Two-mode Dicke model of 2 + 2 qubits with a diamagnetic term and a direct dipole coupling

Qubits with Pauli matrices X, Y, Z form groups of N = 2 and 2, and Σₛ sums over group s. They couple to two untruncated modes through q = a + a†, q′ = b + b† and yₛ = ΣₛXᵢ/√Nₛ. In units of a's quantum,
H = a†a + 2.25b†b + 0.125Σ₁Zᵢ + 0.25Σ₂Zᵢ + 0.25q² + 0.4qy₁ + 0.2qy₂ − 0.2q′y₁ + 0.5q′y₂ + 0.1y₁y₂.
Enclose the ground energy E over all spin sectors, and ⟨q²⟩.

Bounds are rounded outwards (lower ones down, upper ones up), and product states' energies are rounded up. Gaps come from the printed numbers.

With |A|² = A†A, a†a = |a − a†|²/4 + q²/4 − 1/2, so the commuting coordinates x = (q, q′, y₁, y₂) have the potential xᵀKx/4, with K = [2, 0, 0.8, 0.4; 0, 2.25, −0.4, 1; 0.8, −0.4, 0, 0.2; 0.4, 1, 0.2, 0]. The qubits' splittings are Δ = 0.25, 0.5. If each group were an oscillator (Holstein–Primakoff), the squared frequencies would be the eigenvalues of diag(1, 2.25, 0.25, 0.5)(K + diag(0, 0, 0.25, 0.5)), so z⁴ − 7.375z³ + 10.88765625z² + 0.5727109375z − 0.055659375 = 0 and z ≈ −0.0981, 0.0504, 2.12, 5.30. A negative root means that ⟨X⟩ = 0 is unstable at large N, so there is no estimate. A product state with ⟨X⟩ = 0.901, −0.768, and each mode in its best Gaussian state, gives E ≤ −0.685. Ritz's method on 4464 permutation-symmetric states about ⟨X⟩ = 0 gives E ≤ −0.809, a gain of C ≈ 0.124.

From below, subtract |A|²/4 for one operator A on each mode and each qubit, as if the ground state were a Gaussian in x.
For a: A = (a − a†) + 1.399q − 0.003q′ + 0.5y₁ + 0.214y₂. Its commutator leaves (1.399 − 1)/2 = 0.1995.
For b: A = 1.5(b − b†) − 0.005q + 1.484q′ − 0.293y₁ + 0.593y₂. Its commutator leaves (2.226 − 2.25)/2 = −0.012.
For a qubit of group 1: A = −icY + 0.76(X − y₁/√2) + (0.165q − 0.064q′ + 0.388y₁ + 0.189y₂)/√2. Its own X has the weight 0.76 + (0.388 − 0.76)/2 = 0.574, so c = 0.25/0.574 ≈ 0.43554 makes the commutator supply 0.125Z. In the sum over the group, Σ(X − y/√N)² = N − y² and its cross terms cancel, so the group costs 2(c² + 0.76²)/4 ≤ 0.384.
For a qubit of group 2: A = −icY + 0.922(X − y₂/√2) + (0.111q + 0.206q′ + 0.299y₁ + 0.644y₂)/√2. Its own X has the weight 0.922 + (0.644 − 0.922)/2 = 0.783, so c = 0.5/0.783 ≈ 0.63857, and the cost is 2(c² + 0.922²)/4 ≤ 0.629.
Let W's rows be the linear forms in x that end each A. What is left of K is
K + diag(0, 0, 0.76², 0.922²) − WᵀW = [0.003228, −0.000689, 0.001826, 0.00091; −0.000689, 0.001203, −0.00045, 0.000062; 0.001826, −0.00045, 0.001806, 0.000861; 0.00091, 0.000062, 0.000861, 0.002182].
That is positive semidefinite, with the nonzero pivots 0.0032, 0.0011, 7.7e-4, 0.0017, so E ≥ 0.1995 − 0.012 − 0.384 − 0.629 = −0.8255.

With more digits, and with parts of W left out:
restriction | lower bound | gap/C | time
no x in the modes' A (adiabatic) | −2.520 | 14 | 20 ms
W diagonal | −1.788 | 7.9 | 20 ms
no q or q′ in the qubits' A | −0.848 | 0.31 | 20 ms
no y in the modes' A | −1.484 | 5.4 | 20 ms
no restriction | −0.824 | 0.12 | 20 ms

Re-optimized squares give H + 0.05q² ≥ −0.783 and H − 0.05q² ≥ −0.868. Subtracting E ≤ −0.809 and dividing shows 0.52 ≤ ⟨q²⟩ ≤ 1.18 in the ground state, where a's vacuum has 1.

With one thing changed, and C taken afresh in each row:
change | product state's ⟨X⟩ | its energy | oscillator estimate | E | gap/C
mode–qubit couplings × 0.25 | 0, 0 | −0.54289 | −0.57258 | [−0.56997, −0.56969] | 0.010
× 0.5 | 0, 0 | −0.5428 | −0.6306 | [−0.6121, −0.6109] | 0.018
× 0.75 | 0.738, −0.528 | −0.5690 | unstable | [−0.6916, −0.6871] | 0.038
× 1.5 | 0.974, −0.937 | −1.178 | unstable | [−1.295, −1.249] | 0.65
× 2 | 0.991, −0.978 | −1.964 | unstable | [−2.053, −1.994] | 2.0
each N × 4 | 0.901, −0.768 | −3.364 | unstable | [−3.482, −3.430] | 0.79
each N × 20 | 0.901, −0.768 | −17.648 | unstable | [−17.760, −17.707] | 0.90